A particle in a polyiamond of 29 triangles

·· ·· ▲A ▼B ▲C ·· ·· ··
·· ▲D ▼E ▲F ▼G ▲H ▼I ··
▲J ▼K ▲L ▼M ▲N ▼O ▲P ··
▼Q ▲R ▼S ▲T ▼U ▲V ▼W ▲X
·· ·· ▲Y ▼Z ▲a ▼b ▲c ··

These equilateral triangles of side 1 are joined along their common edges. Bound the lowest eigenvalue λ₁ of the continuum −∇² with hard walls. How fast do the bounds converge?

Bounds are rounded outwards (lower ones down, upper ones up), and the tabulated levels μ are rounded down. Gaps and errors come from the printed numbers.

The area is 29√3/4, so Faber–Krahn gives λ₁ ≥ 1.446. Along the three lattice directions, chord lengths ℓ are at most (5, 4, 4) in M, N and U; (4, 4, 4) in K, L, O, S and T; (5, 4, 3) in E, F and V. Each chord costs at least π²/ℓ², |∇ψ|² is 2/3 of the three squared derivatives' sum, and no triangle, listed or not, has a smaller Σ1/ℓ² than the first, so λ₁ ≥ (2π²/3)(1/25 + 1/16 + 1/16) ≥ 1.085.

Crouzeix–Raviart functions are linear on each triangle and match only at edge midpoints. Their lowest level μ obeys μu = 16u − 4s, where s sums u over the other edges of an edge's two triangles. By Collatz–Wielandt, the largest s/u for any positive u on the 35 inner edges bounds μ from below:

edge | u | s | s/u ≤
AB | 11 | 26 + 12 = 38 | 3.455
AE | 26 | 11 + 30 + 51 = 92 | 3.539
BC | 12 | 11 + 32 = 43 | 3.584
CG | 32 | 12 + 56 + 46 = 114 | 3.563
DE | 30 | 26 + 31 + 51 = 108 | 3.600
DK | 31 | 30 + 27 + 54 = 111 | 3.581
EF | 51 | 26 + 30 + 56 + 73 = 185 | 3.628
FG | 56 | 32 + 51 + 73 + 46 = 202 | 3.608
FM | 73 | 51 + 56 + 75 + 82 = 264 | 3.617
GH | 46 | 32 + 56 + 27 + 51 = 166 | 3.609
HI | 27 | 46 + 51 = 97 | 3.593
HO | 51 | 46 + 27 + 70 + 42 = 185 | 3.628
JK | 27 | 31 + 12 + 54 = 97 | 3.593
JQ | 12 | 27 + 14 = 41 | 3.417
KL | 54 | 31 + 27 + 75 + 63 = 196 | 3.630
LM | 75 | 73 + 54 + 63 + 82 = 272 | 3.627
LS | 63 | 54 + 75 + 38 + 61 = 228 | 3.620
MN | 82 | 73 + 75 + 70 + 79 = 297 | 3.622
NO | 70 | 51 + 82 + 79 + 42 = 254 | 3.629
NU | 79 | 82 + 70 + 70 + 65 = 287 | 3.633
OP | 42 | 51 + 70 + 29 = 150 | 3.572
PW | 29 | 42 + 43 + 20 = 105 | 3.621
QR | 14 | 12 + 38 = 50 | 3.572
RS | 38 | 63 + 14 + 61 = 138 | 3.632
ST | 61 | 63 + 38 + 70 + 49 = 220 | 3.607
TU | 70 | 79 + 61 + 49 + 65 = 254 | 3.629
TZ | 49 | 61 + 70 + 21 + 26 = 178 | 3.633
UV | 65 | 79 + 70 + 43 + 42 = 234 | 3.600
VW | 43 | 29 + 65 + 42 + 20 = 156 | 3.628
Vb | 42 | 65 + 43 + 24 + 19 = 151 | 3.596
WX | 20 | 29 + 43 = 72 | 3.600
YZ | 21 | 49 + 26 = 75 | 3.572
Za | 26 | 49 + 21 + 24 = 94 | 3.616
ab | 24 | 42 + 26 + 19 = 87 | 3.625
bc | 19 | 42 + 24 = 66 | 3.474

So μ ≥ 16 − 4×287/79 = 116/79, from NU. Liu's bound 1/λ₁ ≤ 1/μ + (0.1893h)² allows for what such functions miss on triangles of side h. With h = 1 it gives λ₁ ≥ 1.394. From above, take a continuous piecewise linear ψ with these values on the lattice with h = 1/2, where dots lie on the wall:

             ·   ·   ·
           ·   3   4   ·
         ·   6   9   7   ·   ·   ·
       ·   8  13  14  10   4   ·
     ·   8  15  18  16  10   ·
   ·   7  14  19  20  16   9   ·
 ·   4  10  15  19  18  13   6   ·
   ·   4   8  12  15  13   8   3   ·
     ·   ·   ·   8  10   7   ·   ·   ·
           ·   2   5   5   2   ·
         ·   ·   ·   ·   ·   ·   ·

With Σψ² = 5241 and Σψψ′ = 13963 over neighbouring pairs, λ₁ ≤ 32(15723 − 13963)/(15723 + 13963) ≤ 1.898. On finer meshes, the same two methods give:

h | edges | μ | lower | upper | gap/upper | time
1/2 | 157 | 1.6772 | 1.6523 | 1.8874 | 12% | 10 ms
1/4 | 662 | 1.729838 | 1.72316 | 1.80565 | 4.6% | 30 ms
1/8 | 2716 | 1.750049 | 1.74833 | 1.77886 | 1.7% | 70 ms
1/16 | 11000 | 1.757984 | 1.75755 | 1.76936 | 0.67% | 0.7 s (also bounding λ₂ to λ₅)

Given λ₂ ≥ 3.83 from the last mesh, Lehmann–Goerisch with 2173 quartic functions narrows this to 1.763387 ≤ λ₁ ≤ 1.763435.

Against λ₁ ≈ 1.76341, halving h divides the lower bound's error by 2.76, 2.67 and 2.57 in turn, and the upper bound's by 2.94, 2.73 and 2.60. The widest corners are 300°, where ψ grows as r^(3/5), so the factor should tend to 2^(6/5) = 2.30 rather than 4.